A quantum dot of 17 unit cubes in three layers

Layer 1:
· · A ·
B · · ·
· · · ·

Layer 2:
· C D E
F G H ·
I J K ·

Layer 3:
· L M ·
· N O ·
· P Q ·

Layers are stacked along z, with x to the right and y up the page. Bound the lowest eigenvalue λ of the continuum −∇² in the union of A to Q, with ψ = 0 on its surface. Which shared faces matter most to the lower bound?

Bounds are rounded outwards (lower ones down, upper ones up). Gaps and losses come from the printed bounds.

Enlarging the dot lowers λ, so the enclosing 4×3×3 box gives λ ≥ π²(1/16 + 1/9 + 1/9) ≥ 2.810. The ball of the same volume 17, with a radius just under 1.5951, lies lower too (Faber–Krahn), so λ ≥ π²/1.5951² ≥ 3.879. Along a wall-to-wall chord of length ℓ, the kinetic energy is at least π²/ℓ² per unit probability. Summed over the axis-parallel chords through a point, 1/ℓ² is 1/9 + 1/9 + 1/9 = 1/3 in D; 1/9 + 1/9 + 1/4 = 17/36 in C, G, H, J, K and M; 1/9 + 1/4 + 1/4 = 11/18 in F, L, N, O, P and Q; 1/9 + 1/4 + 1 = 49/36 in I; 1/9 + 1 + 1 = 19/9 in A and E; 1/4 + 1 + 1 = 9/4 in B. So λ ≥ π²/3 ≥ 3.289.

A plane section, which costs at least its own lowest level (certified separately), can replace two of the chords. Each cube then pays for its section and for the chord normal to it.

normal | sections and their lower bounds | a cheapest cube | λ ≥
x | ADHKMOQ 3.47; CGJLNP 3.56; BFI 9.58; E 19.73 | D: 3.47 + π²/9 | 4.56
y | ACDELM 4.31; BFGHNO 4.66; IJKPQ 4.69 | C: 4.31 + π²/9 | 5.40
z | CDEFGHIJK 2.68; LMNOPQ 3.56; A, B 19.73 | D: 2.68 + π²/9 | 3.77

The inscribed 2×3×2 box CDGHJKLMNOPQ gives λ ≤ 11π²/18 ≤ 6.032. A better trial state mixes the normalized ground states of four boxes, each extended by zero: u₁ on CDGHJKLMNOPQ (2×3×2, level 6.032), u₂ on FGHIJK (3×2×1, level 13.44), u₃ on ADM (1×1×3, level 20.84) and u₄ on CDE (3×1×1, level 20.84). Where they overlap, (∫uᵢuⱼ, ∫∇uᵢ·∇uⱼ) is (0.394, 1.84) for u₁u₂; (0.174, 0.812) for u₁u₃ and u₁u₄; (0.512, 6.19) for u₃u₄. These are rounded to the safe side, and ψ = 50u₁ + 4u₂ + u₃ + u₄ has ∫ψ² ≥ 2711.424 and ∫|∇ψ|² ≤ 16247.5, so λ ≤ 5.993.

Hersch's method gives each shared face its own number p, and adds p∫ψ² over that face to the energy on one side and −p∫ψ² on the other, which changes nothing in total. Each cube then separates into intervals with these Robin coefficients at their ends (∞ at walls), and λ is at least the lowest cube's level. The table gives each interval's two coefficients and its ground state, with rounded constants and coordinates measured within the cube, and adds up the exact levels, each rounded down.

cube | x ends: ground state | y | z | level ≥
A | (∞, ∞): sin(πx) | (∞, ∞): sin(πy) | (∞, −3.7): sinh(3.70z) | 9.86 + 9.86 − 13.66 = 6.06
B | (∞, ∞): sin(πx) | (∞, ∞): sin(πy) | (∞, −3.7): sinh(3.70z) | 9.86 + 9.86 − 13.66 = 6.06
C | (∞, −0.1): sin(1.50x) | (−0.8, ∞): sin(0.759(1−y)) | (∞, 0.2): sin(1.69z) | 2.26 + 0.57 + 2.85 = 5.68
D | (0.1, 3.7): sin(1.31(1−x) + 0.34) | (−0.2, ∞): sin(1.43(1−y)) | (3.7, 0.2): sin(1.36z + 0.35) | 1.70 + 2.05 + 1.85 = 5.60
E | (−3.7, ∞): sinh(3.70(1−x)) | (∞, ∞): sin(πy) | (∞, ∞): sin(πz) | −13.66 + 9.86 + 9.86 = 6.06
F | (∞, −2.2): sinh(2.14x) | (1, ∞): sin(2.03(1−y)) | (3.7, ∞): sin(2.54(1−z)) | −4.58 + 4.11 + 6.45 = 5.98
G | (2.2, 0.1): sin(1.17x + 0.49) | (0.6, 0.8): cos(1.12y − 0.49) | (∞, 0.3): sin(1.74z) | 1.36 + 1.24 + 3.03 = 5.63
H | (−0.1, ∞): sin(1.50(1−x)) | (0.6, 0.2): cos(0.848y − 0.62) | (∞, 0.1): sin(1.63z) | 2.26 + 0.71 + 2.66 = 5.63
I | (∞, −2.1): sinh(2.03x) | (∞, −1): y | (∞, ∞): sin(πz) | −4.12 + 9.86 = 5.74
J | (2.1, 0.2): sin(1.21x + 0.52) | (∞, −0.6): sin(1.05y) | (∞, 0.3): sin(1.74z) | 1.46 + 1.10 + 3.03 = 5.59
K | (−0.2, ∞): sin(1.43(1−x)) | (∞, −0.6): sin(1.05y) | (∞, 0): sin(πz/2) | 2.05 + 1.10 + 2.46 = 5.61
L | (∞, 0): sin(πx/2) | (−0.6, ∞): sin(1.05(1−y)) | (−0.2, ∞): sin(1.43(1−z)) | 2.46 + 1.10 + 2.05 = 5.61
M | (0, ∞): cos(πx/2) | (−0.6, ∞): sin(1.05(1−y)) | (−0.2, ∞): sin(1.43(1−z)) | 2.46 + 1.10 + 2.05 = 5.61
N | (∞, 0.1): sin(1.63x) | (0.6, 0.6): cos(1.04y − 0.52) | (−0.3, ∞): sin(1.35(1−z)) | 2.66 + 1.08 + 1.82 = 5.56
O | (−0.1, ∞): sin(1.50(1−x)) | (0.6, 0.6): cos(1.04y − 0.52) | (−0.1, ∞): sin(1.50(1−z)) | 2.26 + 1.08 + 2.26 = 5.60
P | (∞, 0.2): sin(1.69x) | (∞, −0.6): sin(1.05y) | (−0.3, ∞): sin(1.35(1−z)) | 2.85 + 1.10 + 1.82 = 5.77
Q | (−0.2, ∞): sin(1.43(1−x)) | (∞, −0.6): sin(1.05y) | (0, ∞): cos(πz/2) | 2.05 + 1.10 + 2.46 = 5.61

Hence λ ≥ 5.56, set by N, which beats the planes' 5.40. Subdividing tightens this. Each row below uses the optimal p on its grid for the lower bound, and Rayleigh–Ritz with piecewise triquadratic functions for the upper one. Graded parts grow as 1:3:5 from both ends.

parts per side | numbers p | functions | lower | upper | gap/upper | time
1 | 26 | 57 | 5.64 | 5.90 | 4.4% | 10 ms
2 equal | 308 | 731 | 5.72 | 5.85 | 2.2% | 60 ms
4 equal | 2864 | 7191 | 5.773 | 5.829 | 0.96% | 0.8 s
4 graded | 2864 | 7191 | 5.788 | 5.826 | 0.65% | 1.0 s
6 graded | 10116 | 25907 | 5.804 | 5.823 | 0.33% | 11 s

The undivided cubes give 5.641 with optimal p. Here one face at a time is held at p = 0, a plain Neumann cut, and the others are re-optimized.

face | size of its best p | λ ≥ | loss
F–G | 2.30 | 5.384 | 0.257
A–D | 3.76 | 5.497 | 0.144
D–E | 3.76 | 5.505 | 0.136
C–G | 0.81 | 5.553 | 0.088
I–J | 2.07 | 5.564 | 0.077
B–F | 3.76 | 5.578 | 0.063
G–J | 0.61 | 5.580 | 0.061
L–N | 0.66 | 5.596 | 0.045
N–P | 0.60 | 5.601 | 0.040
G–N | 0.33 | 5.602 | 0.039
O–Q | 0.63 | 5.604 | 0.037
M–O | 0.57 | 5.609 | 0.032
H–K | 0.59 | 5.610 | 0.031
J–P | 0.36 | 5.628 | 0.013

No other face costs more than the last row. The largest p, 3.76 at A–D (tied with two others), isn't the most needed: its two cubes hold 5.6% of the best trial state, and those of F–G hold 18%.